Handy–Bessis bounds for the well 0.25x⁸ + 0.5x⁶ + 2x⁴

A particle on the whole line has H = ½p² + V, with V = 0.25x⁸ + 0.5x⁶ + 2x⁴ and ħ = m = 1. Bound the lowest level, E₀.

Bounds, including derived ones, are rounded outwards (lower ones down, upper ones up). Widths come from the printed numbers.

The lowest state has no node, so μₜ = ∫xᵗψ dx are the moments of a positive measure. For a test function h, (H − E)h = R with
  R = −0.5h″ + (0.25x⁸ + 0.5x⁶ + 2x⁴ − E)h.
At E = E₀, ∫Rψ dx = 0. Taking h = xᵗ for even t gives
  0.25μₜ₊₈ + 0.5μₜ₊₆ + 2μₜ₊₄ − Eμₜ − 0.5t(t − 1)μₜ₋₂ = 0
With μ₀ = 1, in terms of E, μ₂, μ₄ and μ₆,
  μ₈ = 4E − 8μ₄ − 2μ₆
  μ₁₀ = 4 − 8E + 4Eμ₂ + 16μ₄ − 4μ₆
  μ₁₂ = −8 − 16E + 24μ₂ − 8Eμ₂ + 32μ₄ + 4Eμ₄ + 24μ₆
  μ₁₄ = −16 + 96E − 48μ₂ − 16Eμ₂ − 132μ₄ − 8Eμ₄ − 16μ₆ + 4Eμ₆
  μ₁₆ = 96 − 64E + 16E² − 96μ₂ + 96Eμ₂ + 8μ₄ − 48Eμ₄ − 48μ₆ − 16Eμ₆

Their Hankel matrix must be positive. For instance,
  μ₄μ₈ − μ₆² = 4Eμ₄ − 8μ₄² − 2μ₄μ₆ − μ₆² ≥ 0
  μ₆μ₁₀ − μ₈² = −16E² + 64Eμ₄ + 4μ₆ + 8Eμ₆ + 4Eμ₂μ₆ − 64μ₄² − 16μ₄μ₆ − 8μ₆² ≥ 0
Where that fails, some h has R > 0, which the integral above forbids at E₀. At E = 0.8,
  h = x⁴ − 4x² + 4.6
  h″ = 12x² − 8
  R = 0.25x¹² − 0.5x¹⁰ + 1.15x⁸ − 5.7x⁶ + 8.4x⁴ − 2.8x² + 0.32
R is positive, with minimum 0.052 at x ≈ ±0.457. As h > 0 too, the local energy E + R/h exceeds E, and E₀ > 0.8 (Barta).
At E = 1.1,
  h = x⁶ − 10x⁴ + 32x² − 30
  h″ = 30x⁴ − 120x² + 64
  R = 0.25x¹⁴ − 2x¹² + 5x¹⁰ − 11.5x⁸ + 47.9x⁶ − 64x⁴ + 24.8x² + 1
R is positive, with minimum 0.80 at x ≈ ±0.922. Here h changes sign at x ≈ ±1.28. Kept only where h < 0, so that hR < 0, the test function is a trial state of energy below E, so E₀ < 1.1.
The table has the best bounds found as more moments are used, each with an exactly checked h. Diagonalization guides the search for E. The interval's width is relative to the first excitation energy, E₁ − E₀ ≈ 2.45.

moments up to | largest parity block | E₀ | width | seconds
x⁸ | 3 | ≥ −0.1 | — | 0.03
x¹⁰ | 3 | ≥ −0.1 | — | 0.03
x¹² | 4 | ≥ 0.82 | — | 0.03
x¹⁴ | 4 | [0.82, 1.04] | 0.090 | 0.04
x¹⁶ | 5 | [0.82, 0.965] | 0.059 | 0.04
x²⁰ | 6 | [0.9192, 0.9255] | 0.0026 | 0.05
x²⁴ | 7 | [0.92249, 0.9233] | 3.3×10⁻⁴ | 0.06
x²⁸ | 8 | [0.92255, 0.922660] | 4.5×10⁻⁵ | 0.08
x³² | 9 | [0.9226445, 0.922660] | 6.3×10⁻⁶ | 0.09
x⁴⁰ | 11 | [0.92264734, 0.92264746] | 4.9×10⁻⁸ | 0.2

Any positive factor may multiply both the measure and the test function, which changes the recursion. With moments up to x¹⁴, and factors scaled to the diagonalized state's size:

factor | E₀ | width
exp(−0.5x²) | [0.888, 1.13] | 0.099
exp(−x²) | [0.885, 0.98] | 0.039
exp(−3x²) | [0.908, 1.14] | 0.095
exp(−0.5x⁴) | [0.74, 0.99] | 0.10
exp(−x⁴) | ≤ 1.14 | —
exp(−3x⁴) | ≤ 1.42 | —

With the factor exp(−x²),
  R = −0.5h″ + 2xh′ + (0.25x⁸ + 0.5x⁶ + 2x⁴ − 2x² + 1 − E)h
  0.25μₜ₊₈ + 0.5μₜ₊₆ + 2μₜ₊₄ − 2μₜ₊₂ + [(2t + 1) − E]μₜ − 0.5t(t − 1)μₜ₋₂ = 0
At E = 0.87,
  h = x⁶ − 5x⁴ + 2x² + 16
  h′ = 6x⁵ − 20x³ + 4x
  h″ = 30x⁴ − 60x² + 4
  R = 0.25x¹⁴ − 0.75x¹² − 7x⁸ + 34.13x⁶ − 27.65x⁴ + 6.26x² + 0.08
R is positive, with minimum 0.080 at x = 0. Also h > 0, so E₀ > 0.87.
At E = 1,
  h = x⁴ − 0.05x² − 3
  h′ = 4x³ − 0.1x
  h″ = 12x² − 0.1
  R = 0.25x¹² + 0.4875x¹⁰ + 1.225x⁸ − 3.6x⁶ + 2.1x⁴ − 0.2x² + 0.05
R is positive, with minimum 0.045 at x ≈ ±0.235. Here h changes sign at x ≈ ±1.33, so E₀ < 1.

moments up to | E₀ with this factor | width | seconds
x⁸ | ≥ 0.55 | — | 0.02
x¹⁰ | [0.63, 1.40] | 0.31 | 0.04
x¹² | [0.63, 0.98] | 0.14 | 0.04
x¹⁴ | [0.885, 0.98] | 0.039 | 0.05
x¹⁶ | [0.915, 0.956] | 0.017 | 0.05
x²⁰ | [0.9198, 0.9237] | 0.0016 | 0.05
x²⁴ | [0.92252, 0.92290] | 1.6×10⁻⁴ | 0.07
x²⁸ | [0.922627, 0.922661] | 1.4×10⁻⁵ | 0.08
x³² | [0.9226456, 0.9226489] | 1.3×10⁻⁶ | 0.09
x⁴⁰ | [0.92264734, 0.92264741] | 2.9×10⁻⁸ | 0.1

E₀ is concave in the coefficient of x⁸ in V, with slope ⟨x⁸⟩. The same method gives E₀ ≥ 0.9135309 at 0.15 and E₀ ≥ 0.9311449 at 0.35. The chords to E₀ ≤ 0.92264741 at 0.25 put ⟨x⁸⟩ in [0.0849, 0.0912], and diagonalization gives 0.0879.

Perturbation theory about the oscillator 2x², whose lowest state is exp(−x²), multiplies that state by 1 + h₁ + h₂ + …, with
  h₁ = (−97x² − 406x⁴ − 80x⁶ − 16x⁸)/1024
  h₂ = (261706200x² + 174800115x⁴ + 96559260x⁶ + 46186980x⁸ + 13081824x¹⁰ + 2806720x¹² + 330240x¹⁴ + 26880x¹⁶)/220200960
Its partial sums, of the terms as rounded, compare with the best bounds on E₀ as follows.

order | energy term | sum | (sum − nearer bound)/(E₁ − E₀)
0 and 1 | 1121/1024 ≈ 1.095 | 1.095 | 0.070
2 | ≈ −1.188 | −0.093 | −0.41
3 | ≈ 16.487 | 16.394 | 6.3
4 | ≈ −530.357 | −513.963 | −210

Let E* be the lowest level for odd states. With test functions x exp(−x²) h,
  R = −0.5h″ + (2x − x⁻¹)h′ + (0.25x⁸ + 0.5x⁶ + 2x⁴ − 2x² + 3 − E)h
  0.25μₜ₊₈ + 0.5μₜ₊₆ + 2μₜ₊₄ − 2μₜ₊₂ + [(2t + 3) − E]μₜ − 0.5t(t + 1)μₜ₋₂ = 0
  μ₈ = −12 + 4E + 8μ₂ − 8μ₄ − 2μ₆
  μ₁₀ = 36 − 8E − 44μ₂ + 4Eμ₂ + 24μ₄ − 4μ₆
  μ₁₂ = 24 − 16E + 64μ₂ − 8Eμ₂ − 28μ₄ + 4Eμ₄ + 32μ₆
At E = 3.3,
  h = x⁶ − 3.7x⁴ − 1.5x² + 13.5
  h′ = 6x⁵ − 14.8x³ − 3x
  h″ = 30x⁴ − 44.4x² − 3
  R = 0.25x¹⁴ − 0.425x¹² − 0.225x¹⁰ − 6.775x⁸ + 22.85x⁶ − 19.49x⁴ + 4.45x² + 0.45
R is positive, with minimum 0.13 at x ≈ ±0.794. Also h > 0, so E* > 3.3.
At E = 3.46,
  h = x⁸ − 10x⁶ + 30x⁴ + 10x² − 89
  h′ = 8x⁷ − 60x⁵ + 120x³ + 20x
  h″ = 56x⁶ − 300x⁴ + 360x² + 20
  R = 0.25x¹⁶ − 2x¹⁴ + 4.5x¹² − 4.5x¹⁰ + 78.29x⁸ − 235.9x⁶ + 238.2x⁴ − 86.6x² + 10.94
R is positive, with minimum 0.65 at x ≈ ±1.12. Here h changes sign at x ≈ ±1.53, so E* < 3.46.
Moments up to x⁴⁰ put E* in [3.37592861, 3.37592884], and E* − E₀ in [2.4532812, 2.4532815].